Three bosons in a tilted box with a barrier, in one dimension

Three bosons (ħ = m = 1) move in the continuum between hard walls at x = ±8, in the potential v(x) = 0.5x + 2χ[−0.5, 0.5], where χ is 1 on its interval and 0 elsewhere. They have the Rydberg-dressed repulsion w(r) = 1/[1 + (r/2)⁶]. E is the lowest level, and E′ the second level.

Bounds, including those on one-particle levels, are rounded outwards (lower ones down, upper ones up). Gaps come from the printed numbers.

The lowest one-particle levels are:
orbital | free wavenumber | energy to first order in v | certified at least
1 | (1/16)π | 0.019 + 0.249 | −2.831
2 | (1/8)π | 0.077 + 0.003 | −1.957
3 | (3/16)π | 0.173 + 0.243 | −1.240
4 | (1/4)π | 0.308 + 0.012 | −0.592
5 | (5/16)π | 0.482 + 0.231 | 0.082
Dropping w gives E ≥ −3 × 2.831 = −8.493.

A preliminary trial state gives E ≤ −5.97. Bazley's inequality w ≥ P[P(w + c)⁻¹P]⁻¹P − c holds for any projection P and shift c > 0. If P keeps the orbital products with energy under the cutoff −5.97 + 3c, all others stay at or above −5.97, and a finite matrix gives the bound. Projected singly, the pairs in the orbitals (1,1,1), even or odd under exchange, would trade means for harmonic means:
pair | number | ⟨w⟩ | 1/⟨1/(w + 0.3)⟩ − 0.3
(1,1) even | 3 | 0.933 | 0.889
First order is about −8.493 + 3 × 0.933 ≈ −5.694. The cutoff −5.07 keeps eleven states and gives −5.999. The best trial state's main configurations in the first eight orbitals have these uncertified weights.
orbitals | energy | in that matrix's lowest state | in the best trial state
(1,1,1) | −3 × 2.831 = −8.493 | 0.4389 | 0.4506
(1,1,3) | −2 × 2.831 − 1.240 = −6.902 | 0.2664 | 0.2590
(1,1,2) | −2 × 2.831 − 1.957 = −7.619 | 0.2572 | 0.2516
(1,2,2) | −2.831 − 2 × 1.957 = −6.745 | 0.0322 | 0.0287
(1,1,4) | −2 × 2.831 − 0.592 = −6.254 | 0.0039 | 0.0055
(1,3,3) | −2.831 − 2 × 1.240 = −5.311 | 0.0010 | 0.0015
(1,2,5) | −2.831 − 1.957 + 0.082 = −4.706 | left out | 0.0009
all others | – | 0.0004 | 0.0022

Rayleigh–Ritz gives upper bounds, and gaps are relative to w's effect, 2.52.
c | cutoff | states | lower | upper | gap | time
0.3 | −5.07 | 11 | −5.999 | −5.963 | 1.4% | 30 ms
1 | −2.97 | 34 | −5.9769 | −5.9710 | 0.23% | 30 ms
2 | 0.03 | 112 | −5.97286 | −5.97207 | 0.031% | 50 ms
3 | 3.03 | 277 | −5.97250 | −5.97219 | 0.012% | 80 ms
5 | 9.03 | 941 | −5.972317 | −5.972263 | 0.0021% | 0.63 s
At the fixed cutoff 3.03, c = 0.15 gives −5.97373, c = 1.5 gives −5.97271, c = 3 gives −5.97250 and c = 3.3 gives only the omitted states' 3.03 − 3 × 3.3 = −6.87. Altogether −5.972317 ≤ E ≤ −5.972263.

The same method encloses the other states.
state | bound without w | main orbitals and weight | lower | upper | minus E
second level | −7.619 | (1,1,1), 45% | −5.583514 | −5.583453 | [0.388749, 0.388864]
third level | −6.902 | (1,1,4), 46% | −5.083810 | −5.083751 | [0.888453, 0.888566]

Other repulsions give:
w | E | E′ − E
0.1/[1 + (r/2)⁶] | [−8.21380, −8.21379] | [0.83988, 0.83991]
0.25/[1 + (r/2)⁶] | [−7.79935, −7.79933] | [0.77255, 0.77261]
0.5/[1 + (r/2)⁶] | [−7.12580, −7.12570] | [0.61534, 0.61555]
1.5/[1 + (r/2)⁶] | [−5.24773, −5.24729] | [0.57512, 0.57610]